Temple's bound with a proved gap for a 12-site piece of the triangular lattice in the Hubbard model

The sites, with one orbital each, lie on a triangular grid:

 1   2   3   4
   5   6   7   8
 9  10      11  12

The 21 nearest-neighbour bonds are 1–2–3–4, 5–6–7–8, 9–10, 11–12, 1–5, 2–5, 2–6, 3–6, 3–7, 4–7, 4–8, 5–9, 5–10, 6–10, 7–11, 8–11 and 8–12. The Hamiltonian is H = −t Σ hᵢⱼ + U Σ nᵢ↑nᵢ↓, where hᵢⱼ = Σσ (c†ᵢσ cⱼσ + h.c.) hops along a bond. Here t = 1 and U = 3, so energies are in units of t.

With five electrons and total spin 3/2, this finite lattice model has 5,148 multiplets, with energies E₀ ≤ E₁ ≤ …. We bound E₀ from both sides, using only products of the Hamiltonian with vectors.

Bounds are rounded outwards: lower ones (including Temple's ρ) down, and upper ones (the mean energies) up. Differences and percentages come from the printed numbers.

Temple's inequality says that a state with mean energy m and variance σ² gives E₀ ≥ m − σ²/(ρ − m), provided that m < ρ ≤ E₁. It follows from ⟨(H − E₀)(H − ρ)⟩ ≥ 0. A Ritz value for E₁ is an upper bound, so it can't serve as ρ. But the repulsion is positive, so no level Eⱼ falls as U grows, and at U = 0 all are known. The one-electron levels are −3.8748, −2.9060, −1.5232, −0.9534, −0.2116, 0.4405, 0.6933, 1.1976, 1.3994, 1.5434, 2 and 2.1950. Listing their occupations from the lowest up, the free quartets begin:

level | occupations | energy
E₀ | 2111 | −13.1322
E₁ | 21101 | −12.3904
E₂ | 1211 | −12.1634
E₃ | 21011 | −11.8206
E₄ | 211001 | −11.7383
E₅ | 2110001 | −11.4855

The free E₁ gives ρ = −12.391, but at U = 3 the best trial state has m = −12.374440, which is above it. So start from E₃ ≥ −11.821 and raise U in steps, with the start and the steps planned from the numerical low spectrum up to the final U. Eⱼ ≥ x means that at most j levels lie below x, so finding i of them in a window under x leaves at most j − i below the window, there and at all larger U. Residuals verify each value to 10⁻⁴ (0.05 s in all, without the planning).

U | known | eigenvalues found below that | conclusion
1.15 | E₃ ≥ −11.821 | −11.8252 | E₂ ≥ −11.826
1.95 | E₂ ≥ −11.826 | −11.8295 | E₁ ≥ −11.830

So ρ = −11.830 is valid at U = 3, whereas such a chain from E₂ is estimated to end near −12.18. The trial states are Lanczos vectors grown from the free ground quartet, which has Σ⟨nᵢ↑nᵢ↓⟩ = 0.0124 + 0.0482 + 0.0477 + 0.0153 + 0.0421 + 0.0495 + 0.0462 + 0.0191 + 0.0077 + 0.0239 + 0.0116 + 0.0040 = 0.3277, and so m ≈ −13.1322 + 3×0.3277. The tridiagonal matrix begins with −12.15, −2.58, −4.34, −5.35, −4.82 on its diagonal and 1.41, 2.32, 3.62, 3.17 beside it. Lehmann's bound is Temple's for the vector of the same Krylov space that makes it highest. Widths are shares of the 0.225 that m gains in all.

Lanczos steps | m ≥ E₀ | σ² | ρ − m | Temple | width | Lehmann | width
0 | −12.149 | 1.98 | 0.319 | −18.4 | 2778% | −18.4 | 2778%
1 | −12.352 | 0.110 | 0.522 | −12.57 | 97% | −12.56 | 92%
2 | −12.3667 | 0.0256 | 0.5367 | −12.415 | 21% | −12.405 | 17%
3 | −12.3716 | 0.00919 | 0.5416 | −12.389 | 7.7% | −12.383 | 5.1%
4 | −12.3732 | 0.00446 | 0.5432 | −12.3815 | 3.7% | −12.3777 | 2.0%
6 | −12.37419 | 0.000824 | 0.54419 | −12.3758 | 0.72% | −12.37495 | 0.34%
8 | −12.37439 | 0.000231 | 0.54439 | −12.37482 | 0.19% | −12.37457 | 0.080%
10 | −12.3744336 | 0.000037 | 0.5444336 | −12.374502 | 0.030% | −12.374468 | 0.015%
12 | −12.374440 | 0.0000066 | 0.544440 | −12.374453 | 0.0058% | −12.374447 | 0.0031%

Taking E₀ ≈ −12.374440, after one step the upper bound is off by 0.022 and Temple's by 0.20. The inequality allows the admixed states to sit at ρ, 0.544 above E₀, while their typical excitation energy σ²/(m − E₀) is 0.110/0.022 ≈ 5.0. The numerical E₁ ≈ −11.610 in place of ρ would narrow Temple's last bracket by a factor of 1.40. Temple's last bound is −12.374453, and Lehmann's best gives −12.374447 ≤ E₀ ≤ −12.374440. This quartet is nondegenerate, with the next at least 0.544440 higher.